Ranking 4 shapes of H₇⁶⁺

Shape I: Sites 1–7 are fixed at (0,2,1), (1,1,2), (1,3,0), (2,0,1), (2,2,3), (3,1,0) and (3,3,2), in units of 1.6/√3.
Shape II: Sites 1–7 are fixed at (0,0,1), (0,4,1), (1,1,2), (1,3,0), (2,2,1), (3,3,2) and (4,2,3), in units of 1.6/√3.
Shape III: Sites 1–7 are fixed at (0,0,0), (0,2,2), (1,1,1), (2,0,2), (2,2,0), (3,3,1) and (4,4,0), in units of 1.6/√3.
Shape IV: Sites 1–7 are fixed at (0,1,0), (1,0,1), (2,1,2), (3,2,1), (4,3,2), (4,5,0) and (5,4,1), in units of 1.6/√3.
Each site holds a proton. An electron in ℝ³ has H = −½Δ − Σ Zᵢ/rᵢ in atomic units, Zᵢ being the 7 charges and rᵢ its distances to them. How do I, II, III and IV rank by the ground energy E, and by E + U with the nuclear repulsion U?

Bounds are rounded outwards (lower ones down, upper ones up). Differences and the percentage come from the printed bounds.

First, each one's point group, its repulsion, and the upper bound from an atomic orbital exp(−Zᵢrᵢ) on the best site:
I (C₃v): U = 6/1.6 + 9/√(20.48/3) + 6/√(28.16/3) is in [9.152968, 9.152969]. Site 2 feels the potential 3/1.6 + 3/2.61 ≈ 3.02, and gives E ≤ −3.30.
II (C₁): U = 6/1.6 + 6/√(20.48/3) + 4/√(28.16/3) + 1/√(40.96/3) + 2/√(48.64/3) + 2/√20.48 is in [8.561253, 8.561254]. Site 5 feels the potential 3/1.6 + 3/2.61 ≈ 3.02, and gives E ≤ −3.30.
III (Cs): U = 6/1.6 + 8/√(20.48/3) + 2/√(28.16/3) + 2/√(48.64/3) + 2/√20.48 + 1/√(81.92/3) is in [8.594661, 8.594662]. Site 3 feels the potential 4/1.6 + 1/2.61 + 1/4.03 ≈ 3.13, and gives E ≤ −3.35.
IV (Cs): U = 6/1.6 + 5/√(20.48/3) + 2/√(28.16/3) + 2/√(48.64/3) + 2/√20.48 + 2/√(81.92/3) + 2/√(89.6/3) is in [8.003791, 8.003792]. Site 4 feels the potential 2/1.6 + 2/2.61 + 2/3.06 ≈ 2.67, and gives E ≤ −3.01.

By Lieb's monotonicity theorem, E can't fall if none of the 21 distances shrinks.
E(I) ≤ E(II): sending I's sites 1–7 to II's 3, 5, 1, 4, 6, 2, 7 stretches R₃₅ from 3.06 to 4.03, R₃₆ from 2.61 to 3.70, R₃₇ from 2.61 to 4.53, R₄₇ from 3.06 to 4.03 and R₆₇ from 2.61 to 4.53.

Write E = −k²/2. Relative to −½Δ + k²/2, each k/rᵢ has the eigenvalue 1/n on the nth shell of Sturmians (hydrogen orbitals with exponent k) about its site. Raising these to 1/(N+1) past shell N can only strengthen the attraction, and dropping them only weaken it, so finite matrices enclose E (Birman–Schwinger). The table has these enclosures, and how many of the 6 pairs they order.
N | I | II | III | IV | by E | by E+U | time
2 | [−4.78, −2.21] | [−4.77, −2.09] | [−4.79, −2.13] | [−4.74, −1.91] | 0 | 0 | 0.2 s
4 | [−3.75, −3.44] | [−3.66, −3.17] | [−3.72, −3.21] | [−3.45, −2.74] | 0 | 3 | 0.2 s
6 | [−3.703, −3.661] | [−3.577, −3.514] | [−3.62, −3.49] | [−3.30, −3.14] | 5 | 5 | 0.9 s
8 | [−3.694, −3.677] | [−3.566, −3.544] | [−3.601, −3.570] | [−3.267, −3.226] | 6 | 5 | 4.1 s

N = 8 leaves open II/III in E + U. The ground state is invariant under its point group, and the same shells give a floor ρ under the second invariant level. So an invariant Gaussian trial function with variance σ² has Temple's E ≥ ⟨H⟩ − σ²/(ρ − ⟨H⟩).
II: 791 functions (75 s) give E ≤ ⟨H⟩ ≤ −3.5581724 and σ² ≤ 3.89×10⁻⁵; with ρ = −2.94, E(II) ≥ −3.5581724 − 3.89×10⁻⁵/0.6181724 ≥ −3.558236.
III: 523 functions (58 s) give E ≤ ⟨H⟩ ≤ −3.5912245 and σ² ≤ 4.32×10⁻⁵; with ρ = −3.06, E(III) ≥ −3.5912245 − 4.32×10⁻⁵/0.5312245 ≥ −3.591306.

With the best bounds above, the differences in E are III − I in [0.085, 0.103], II − III in [0.03298, 0.03314] and IV − II in [0.291, 0.333]. So I < III < II < IV. The widest enclosure is 10% of the least difference between I and IV, 0.41. The single orbitals wrongly put III below I. The differences in E + U are II − IV in [0.225, 0.267], III − II in [0.00027, 0.00043] and I − III in [0.455, 0.473]. So IV < II < III < I.